Quantum bond vibrations in the cation of fluorenyl, C₁₃H₉⁺

In a Su–Schrieffer–Heeger model without Coulomb terms, 12 π electrons in all, each of spin ½, move on 13 carbon atoms, bonded along 1–2–3–4–5–6–1, 4–13–8–9–10–11–12–13, 5–7–8. The one-electron matrix h has −t on each of the 15 bonds, and each t is the coordinate of its own untruncated oscillator, with the potential (t − 1)²/κ and the quantum ω. In units of an unstrained bond's hopping, κ = 0.5 and ω = 0.1. Enclose the ground energy E, counted from the free oscillators' zero-point energy.

Bounds are rounded outwards (lower ones down, upper ones up), and both terms of a bond's energy are rounded so as to lower it. The tables' gaps come from the printed numbers.

At t = 1, det(x + h) = (x − 1)(x + 1)(x² − 2)(x⁴ + x³ − 5x² − 3x + 4)(x⁵ − x⁴ − 6x³ + 4x² + 5x − 1). The occupied Hückel levels are −2.469, −1.891, −1.414, −1.293, −1.000, −0.705, which give −17.544. A Lewis structure that doubles 2–3, 4–13, 5–6, 7–8, 9–10, 11–12, at t = 1.5, gives E ≤ −6·2.5 = −15.

At any geometry the electrons' energy is at least −tr|X| − μ, with X = h − μ, and tr|X| ≤ tr(A + XA⁻¹X)/2 for every matrix A > 0. That is quadratic in the t's, so H lies above a set of softened harmonic oscillators. For μ = 0 and a diagonal A, each atom adds −A/2. A bond gains −ct², with c the mean of 1/A on its two atoms, and its ground energy is −c/(1 − κc) + (ω/2)(√(1 − κc) − 1).
A = 2, as in McClelland's bound, gives E ≥ −13·1 − 15(0.6667 + 0.0067) = −23.101. Better, take A = 1.9 on the nine atoms with two bonds and 2.3 on the four atoms with three bonds:
six bonds of type 2–2: c = 10/19, 1 − κc = 14/19, energy −0.7143 − 0.0071
six bonds of type 2–3: c = 210/437, 1 − κc = 332/437, energy −0.6326 − 0.0065
three bonds of type 3–3: c = 10/23, 1 − κc = 18/23, energy −0.5556 − 0.0058
So E ≥ −(9·1.9 + 4·2.3)/2 − 6·0.7214 − 6·0.6391 − 3·0.5614 = −22.9972.

From above, relaxing the bonds to t = 1 + κp, with p the bond order, moves the levels to −3.14, −2.50, −1.83, −1.67, −1.30, −0.98, at an elastic cost of 2.645. From the unrounded levels, that determinant gives E ≤ −20.180, and mixing in states with one phonon and one electron–hole pair gives E ≤ −20.224 (20 ms). The unrounded levels' HOMO–LUMO gap goes from 0.524 to 0.782. The tables give upper minus lower bound relative to the upper bound's gain over Hückel, here 2.680. The choice A = |X|, with μ at the Fermi level, makes the inequality exact at one geometry. At the relaxed one its diagonal is 1.77, 1.74, 1.74, 1.96, 2.04, 1.70, 1.52, 2.04, 1.70, 1.77, 1.74, 1.74, 1.96. The first two rows are worked above, and each later bound is a separate certificate with a full matrix A.
A | E ≥ | gap
a number | −23.101 | 107%
by number of bonds | −22.9972 | 103%
|X| with every t ≈ 1.29 | −20.460 | 8.8%
|X| at the relaxed geometry | −20.377 | 5.7%
optimized (20 ms) | −20.370 | 5.4%

At the relaxed geometry the comparison potential touches the true one and is convex, so for classical nuclei that geometry is the global minimum (to 10⁻⁶ in energy). The optimized A leaves frequencies of 0.59, 0.64, 0.68, 0.68, 0.69, 0.73, 0.76, 0.77, 0.77, 0.80, 0.83, 0.83, 0.84, 0.85, 0.87 times ω. Against the determinant it loses 0.190, 3.1% of that in the potential's minimum and 96.9% in zero-point energy, while the phonon admixture gains 0.044. Uncertified:
bonds | Hückel p | relaxed t | mean t in the lower bound
1–2, 10–11 | 0.67 | 1.34 | 1.33
1–6, 9–10 | 0.65 | 1.32 | 1.32
2–3, 11–12 | 0.60 | 1.30 | 1.30
3–4, 12–13 | 0.68 | 1.35 | 1.34
4–5, 8–13 | 0.53 | 1.26 | 1.26
4–13 | 0.33 | 1.14 | 1.15
5–6, 8–9 | 0.58 | 1.29 | 1.29
5–7, 7–8 | 0.51 | 1.25 | 1.25

one change | range of relaxed t | E ≥, relaxed A | E ≥, optimized A | E ≤ | gap
ω = 0.03 | as above | −20.240 | −20.239 | −20.194 | 1.7%
ω = 0.3 | as above | −20.771 | −20.718 | −20.297 | 15%
ω = 0.5 | as above | −21.164 | −21.039 | −20.358 | 24%
ω = 1 | as above | −22.147 | −21.768 | −20.476 | 44%
κ = 0.1 | 1.03 to 1.07 | −18.115 | −18.114 | −18.080 | 6.3%
κ = 0.2 | 1.06 to 1.14 | −18.683 | −18.681 | −18.617 | 6.0%
κ = 0.3 | 1.09 to 1.21 | −19.249 | −19.245 | −19.152 | 5.8%
κ = 1.2 | 1.27 to 1.88 | unstable | −24.293 | −23.975 | 4.9%
κ = 1.5 | 1.31 to 2.11 | unstable | −25.992 | −25.585 | 5.1%